Moment bounds for ions of spin 1/2 and 3/2 joined by a ligand at 95°

The cluster has six orbitals and eight electrons, with model parameters in eV:
- ion A: orbital d₁ at ε = −2; U = 5
- ligand L: orbitals x and y at ε = −6; U = 4, J = 1.2
- ion B: orbitals d₁, d₂ and d₃ at ε = −8.8; U = 5, J = 0.8
Each atom has Σ εᵢnᵢ + U Σ nᵢ↑nᵢ↓, plus Kanamori's (U − 5J/2)nᵢnⱼ − 2J Sᵢ·Sⱼ + J(c†ᵢ↑c†ᵢ↓cⱼ↓cⱼ↑ + h.c.) for each pair of its orbitals. The hopping −t Σσ (c†ᵢσ cⱼσ + h.c.) has t = 0.44 for A(d₁)–L(x); t = −0.44 for B(d₁)–L(x); t = 0.41 for A(d₁)–L(y) and B(d₁)–L(y).

E(S) is this finite model's lowest energy with total spin S, measured from −32.6 eV, the rounded minimum without hopping. Do high-degree operators on single atoms or bilinears between atoms give the better lower bound?

Bounds are rounded outwards (lower ones down, upper ones up). Gaps and percentages come from the printed numbers, and those marked ≤ are rounded up.

Writing n(s) for n electrons with spin s, the interacting atoms have these lowest energies at and near their fillings:
- A: 0(0) at 0; 1(1/2) at −2; 2(0) at 1
- L: 2(0) at −9.2; 2(1) at −11.6; 3(1/2) at −12; 4(0) at −12
- B: 2(0) at −13.4; 2(1) at −15; 3(1/2) at −16.2; 3(3/2) at −18.6; 4(0) at −14; 4(1) at −15.6

Without hopping, a lowest state has 1(1/2) on A, 4(0) on L and 3(3/2) on B, at −2 − 12 − 18.6. With it, numerical eigenvectors give E(0) ≤ 1.8969, E(1) ≤ −0.23037 and E(2) ≤ −0.23163. For certified lower bounds we minimize ⟨H⟩ over symmetric moments that make ⟨X†Y⟩ positive semidefinite for X and Y in one list for the whole cluster, in a state annihilated by Σnᵢ − 8, by the total Sᶻ − S and S⁺, and by operators that lead to an impossible sector. The list always has 1, c, c† and the bilinears within each atom.

One route adds the bilinears between atoms, which gives the D, Q and G conditions. The other makes each interacting atom's density matrix positive, and adds the spin-½ parts of its cubic operators c†cc and quintic ones c†c†ccc, with adjoints, in which just one orbital, a hopping one, appears an odd number of times. For example, with L's orbitals numbered in order, the commutator of c₁↑ with that atom's energy is −6c₁↑ + 4n₁↓c₁↑ + 0.4n₂↑c₁↑ + 1.6n₂↓c₁↑ − 1.2S⁻₂c₁↓ + 1.2c†₁↓c₂↓c₂↑. Spin dressing adds Sᶻc↑ + S⁻c↓, with an ion's spin and another atom's hopping electron.

constraints | moments for each S | seconds | E(1) ≥ | E(2) ≥ | gap/|E(1)|
atomic density matrices | 165, 165 | 0.6 | −0.2497 | −0.23212 | 8.4%
those + cubic | 315, 315 | 1.5 | −0.2352 | −0.23164 | 2.1%
those + cubic + quintic | 827, 827 | 9.7 | −0.2350 | −0.23164 | 2.0%
DQG | 278, 278 | 0.6 | −0.23038 | −0.23164 | ≤0.01%
DQG + atomic density matrices | 323, 323 | 1.6 | −0.23038 | −0.23164 | ≤0.01%
both routes | 923, 923 | 14 | −0.23038 | −0.23164 | ≤0.01%
both + spin dressing | 1227, 1227 | 28 | −0.23038 | −0.23164 | ≤0.01%

For the triplet, which hopping takes down to −0.230 eV, DQG ends within 0.01 meV, while the atomic route leaves 4.63 meV. The trial states put the triplet 1.26 meV above the quintet, and the table proves at least 1.25 meV. These are some uncertified optimal moments for S = 1, each rounded on its own, where a hop is Σσ (c†c + h.c.).

mean of | first row | with cubic | DQG | last row | trial state, symmetrized
electrons in A(d₁) | 1.000 | 1.018 | 1.035 | 1.035 | 1.035
electrons in L(x) | 1.935 | 1.960 | 1.962 | 1.962 | 1.962
electrons in L(y) | 1.982 | 1.965 | 1.968 | 1.968 | 1.968
electrons in B(d₁) | 1.000 | 1.030 | 1.035 | 1.035 | 1.035
electrons in B(d₂) | 1.042 | 1.013 | 1.000 | 1.000 | 1.000
spin squared on A | 0.750 | 0.736 | 0.724 | 0.724 | 0.724
spin squared on B | 3.604 | 3.651 | 3.689 | 3.689 | 3.689
hop A(d₁)–L(x) | 0.442 | 0.284 | 0.269 | 0.269 | 0.269
hop A(d₁)–L(y) | 0.135 | 0.262 | 0.249 | 0.249 | 0.249
hop L(x)–B(d₁) | −0.441 | −0.277 | −0.269 | −0.269 | −0.269
hop L(y)–B(d₁) | 0.134 | 0.256 | 0.249 | 0.249 | 0.249
spin product of A and B | −1.164 | −1.181 | −1.192 | −1.192 | −1.192

Scaling every hopping changes the comparison as follows, leaving out S = 2 (within 1 meV throughout).

S | factor | E(S) ≤ | with cubic | gap | DQG | gap
1 | 0.25 | −0.015024 | −0.015046 | 0.15% | −0.015026 | ≤0.02%
1 | 0.5 | −0.059558 | −0.05989 | 0.56% | −0.059559 | ≤0.01%
1 | 2 | −0.82859 | −0.8931 | 7.8% | −0.82860 | ≤0.01%
1 | 4 | −2.59001 | −3.009 | 16% | −2.59004 | ≤0.01%